Moment hierarchy for the spin-1/2 anisotropic XY model on the line graph of the kagome lattice, J = (1, 1, 1), η = −0.5

Spins 1/2 with Pauli matrices X, Y, Z sit on the infinite line graph of the kagome lattice (a site on each of its bonds, with two sites joined if those bonds meet). Its 2D cell has six sites (A1 to A6), and A2(0,1) is A2 shifted by (0,1) cells. Each cell's 18 bonds form three symmetry classes:
class 1, J₁ = 1: A1–A3, A1–A5, A2–A4, A2–A6, A3–A5, A4–A6 (making triangles)
class 2, J₂ = 1: A1–A2, A1–A2(0,1), A3–A4, A3–A4(1,0), A5–A6(1,0), A5–A6(0,1) (making chains)
class 3, J₃ = 1: A1–A4, A1–A6(0,1), A2–A3, A2–A5(0,−1), A3–A6(1,0), A4–A5(−1,0) (making hexagons)
H = Σ J (XᵢXⱼ + η YᵢYⱼ) counts each bond once, with η = −0.5. Bound the ground-state energy per site, e.

Bounds and proved ranges are rounded outwards (lower ends down, upper ends up). Gaps and percentages come from the printed numbers.

Let x₁, x₂, x₃ be the means of ⟨XX⟩ over each class and y₁, y₂, y₃ those of ⟨YY⟩ over each class. Then e = x₁ + x₂ + x₃ − 0.5 y₁ − 0.5 y₂ − 0.5 y₃. Squares give a first bound. Products are symmetrized, so that anticommuting strings cancel, and a string outside H is bounded by ±1.
Call A1 site 0 and A3, A5, A2, A2(0,1), A4, A6(0,1) sites 1 to 6, with T₁ = X₀X₁+X₀X₂, T₂ = X₀X₃+X₀X₄, T₃ = X₀X₅+X₀X₆, T₄ = Y₀Y₁+Y₀Y₂, T₅ = Y₀Y₃+Y₀Y₄ and T₆ = Y₀Y₅+Y₀Y₆. For V = 5.4 + 0.9 T₁ + T₂ + T₃ − 0.7 T₄ − 0.6 T₅ − 0.6 T₆,
  0 ≤ V² = 29.16 + 9.72 T₁ + 10.8 T₂ + 10.8 T₃ − 7.56 T₄ − 6.48 T₅ − 6.48 T₆ + 0.81 T₁² + 1.8 T₁T₂ + 1.8 T₁T₃ − 1.26 T₁T₄ − 1.08 T₁T₅ − 1.08 T₁T₆ + T₂² + 2T₂T₃ − 1.4 T₂T₄ − 1.2 T₂T₅ − 1.2 T₂T₆ + T₃² − 1.4 T₃T₄ − 1.2 T₃T₅ − 1.2 T₃T₆ + 0.49 T₄² + 0.84 T₄T₅ + 0.84 T₄T₆ + 0.36 T₅² + 0.72 T₅T₆ + 0.36 T₆².
On average T₁ = 2x₁, T₂ = 2x₂, T₃ = 2x₃, T₄ = 2y₁, T₅ = 2y₂, T₆ = 2y₃, T₁² = 2 + 2x₁, T₁T₂ ≤ 2 + 2x₃, T₁T₃ ≤ 2 + 2x₂, T₁T₄ ≥ −2, T₁T₅ = 0, T₁T₆ = 0, T₂² ≤ 4, T₂T₃ ≤ 2 + 2x₁, T₂T₄ = 0, T₂T₅ ≥ −2, T₂T₆ = 0, T₃² ≤ 4, T₃T₄ = 0, T₃T₅ = 0, T₃T₆ ≥ −2, T₄² = 2 + 2y₁, T₄T₅ ≤ 2 + 2y₃, T₄T₆ ≤ 2 + 2y₂, T₅² ≤ 4, T₅T₆ ≤ 2 + 2y₁ and T₆² ≤ 4, so 25.06 x₁ + 25.2 x₂ + 25.2 x₃ − 12.7 y₁ − 11.28 y₂ − 11.28 y₃ ≥ −65.96.
Multiplying by 0.03968 gives e ≥ −2.6173 + R, with the remainder R = 0.00562 x₁ + 0.00007 x₂ + 0.00007 x₃ + 0.00394 y₁ − 0.05241 y₂ − 0.05241 y₃ (rounded away from zero). Since x₁ ≥ −1, x₂ ≥ −1, x₃ ≥ −1, y₁ ≥ −1, y₂ ≤ 1 and y₃ ≤ 1, R ≥ −0.11452. So e ≥ −2.7319.

Any state bounds e from above. These repeat a unit along the given cell vectors, perhaps with commuting or disjoint gates on top, so that interval arithmetic can evaluate them on the infinite lattice.
optimized unit | repeated by | e ≤
six unentangled spins | (1,0) (0,1) | −1.5 + 10⁻⁶
six spins with 18 commuting gates exp(−iθSᶻSᶻ), one a bond, in local axes | (1,0) (0,1) | −1.7018
two 12-site clusters | (2,−4) (1,0) | −1.6517
two 12-site clusters joined by six 4-site gates | (2,−4) (1,0) | −1.7063

The matrix ⟨P†Q⟩ over any list of operators is positive semidefinite in every state. A ground state averaged over symmetries keeps its energy, so entries can be equated under translations and 12 point operations, and many vanish or coincide by spin symmetries and time reversal. Optimizing over the remaining entries, or moments, is a semidefinite program, whose dual certificate is verified in interval arithmetic. The list is centred on A1, with 1 included, and reach is the sum of an operator's sites' distances from the centre, in bonds. For example, with A1, A3, A2, A4 as sites 0 to 3, the matrix's real part includes
P \ Q | X₀ | X₁ | X₂ | iZ₀Y₂ | iZ₀Y₃
X₀ | 1 | x₁ | x₂ | y₂ | y₃
X₁ | x₁ | 1 | x₃ | 0 | 0
X₂ | x₂ | x₃ | 1 | −⟨Z₀Z₂⟩ | 0
iZ₀Y₂ | y₂ | 0 | −⟨Z₀Z₂⟩ | 1 | y₁
iZ₀Y₃ | y₃ | 0 | 0 | y₁ | 1

rung | operators added (how many) | moments | e ≥ | relative gap to −1.7063 | seconds
1 | X, Y, Z to reach 1 (21); H's own bond strings to reach 1 (12) | 21 | −1.8720 | 9.7% | <0.1
2 | X, Y, Z to reach 3 (129); H's own bond strings to reach 2 (26) | 225 | −1.8720 | 9.7% | <0.1
3 | other Pauli strings on bonds to reach 1 (42) | 253 | −1.7675 | 3.6% | 0.1
4 | products of spins two steps apart to reach 2 (180) | 1358 | −1.7621 | 3.3% | 0.9
5 | X, Y, Z to reach 7 (693); H's own bond strings to reach 3 (58); other Pauli strings on bonds to reach 3 (203) | 3909 | −1.7507 | 2.6% | 40

Starting from rung 4's −1.7621, each group of operators is either dropped or extended by one shell, and the extensions' gains were used to choose rung 5:
operators | e ≥ if dropped | next reach (how many) | moments | e ≥ if extended
X, Y, Z | −1.7733 | 4 (225) | 1478 | −1.7583
H's own bond strings | −1.7621 | 3 (58) | 1748 | −1.7620
other Pauli strings on bonds | −1.7924 | 2 (91) | 1629 | −1.7588
products of spins two steps apart | −1.7675 | not run | – | –
Dropping other Pauli strings on bonds costs most, 0.0303 or 54% of that rung's gap. Of the extensions that were run, that of X, Y, Z gains most, 0.0038 or 6.8% of that rung's gap.

Rung 5 raises the −2.7319 worked out above to −1.7507, with a separate certificate that isn't printed. So −1.7507 ≤ e ≤ −1.7063, which is 0.2063 to 0.2507 below the unentangled state's −1.5. Minimizing and maximizing a mean under rung 4 and e ≤ −1.7063 bounds it too.
symmetry-averaged mean | rung 5, uncertified | best trial state | proved range
x₁ | −0.129 | −0.102 | −0.268 to 0.056
x₂ | −0.171 | −0.134 | −0.374 to 0.016
x₃ | −0.171 | −0.124 | not run
y₁ | 0.854 | 0.896 | not run
y₂ | 0.853 | 0.900 | not run
y₃ | 0.853 | 0.898 | 0.677 to 0.962
XX on A1–A6 (2 steps) | 0.056 | not run | −0.104 to 0.175
XX on A1–A5(−1,0) (2 steps) | 0.029 | not run | −0.160 to 0.244
XX on A1–A2(1,0) (3 steps) | −0.023 | not run | −0.301 to 0.260
XX on A1–A2(−1,1) (3 steps) | −0.013 | not run | not run
XX on A1–A5(1,0) (4 steps) | 0.012 | not run | not run

At other values of η, rung 4 and a state with commuting gates, its repeating unit and angles chosen afresh for each row, give these bounds, beside some of the rung's uncertified means:
η | e ≥ | e ≤ | relative gap | y₁ | y₂ | y₃ | XX on A1–A6
−1.1 | −3.4320 | −3.4119 | 0.59% | 0.96 | 0.96 | 0.96 | 0.02
−0.9 | −2.8587 | −2.8315 | 0.96% | 0.95 | 0.95 | 0.95 | 0.03
−0.7 | −2.2984 | −2.2593 | 1.7% | 0.92 | 0.92 | 0.92 | 0.04
−0.3 | −1.2876 | −1.0631 | 21% | 0.69 | 0.69 | 0.69 | 0.10
−0.1 | −1.0214 | −1.0063 | 1.5% | 0.15 | 0.16 | 0.16 | 0.15
0.3 | −1.0956 | −1.0408 | 5.3% | −0.11 | −0.20 | −0.20 | 0.13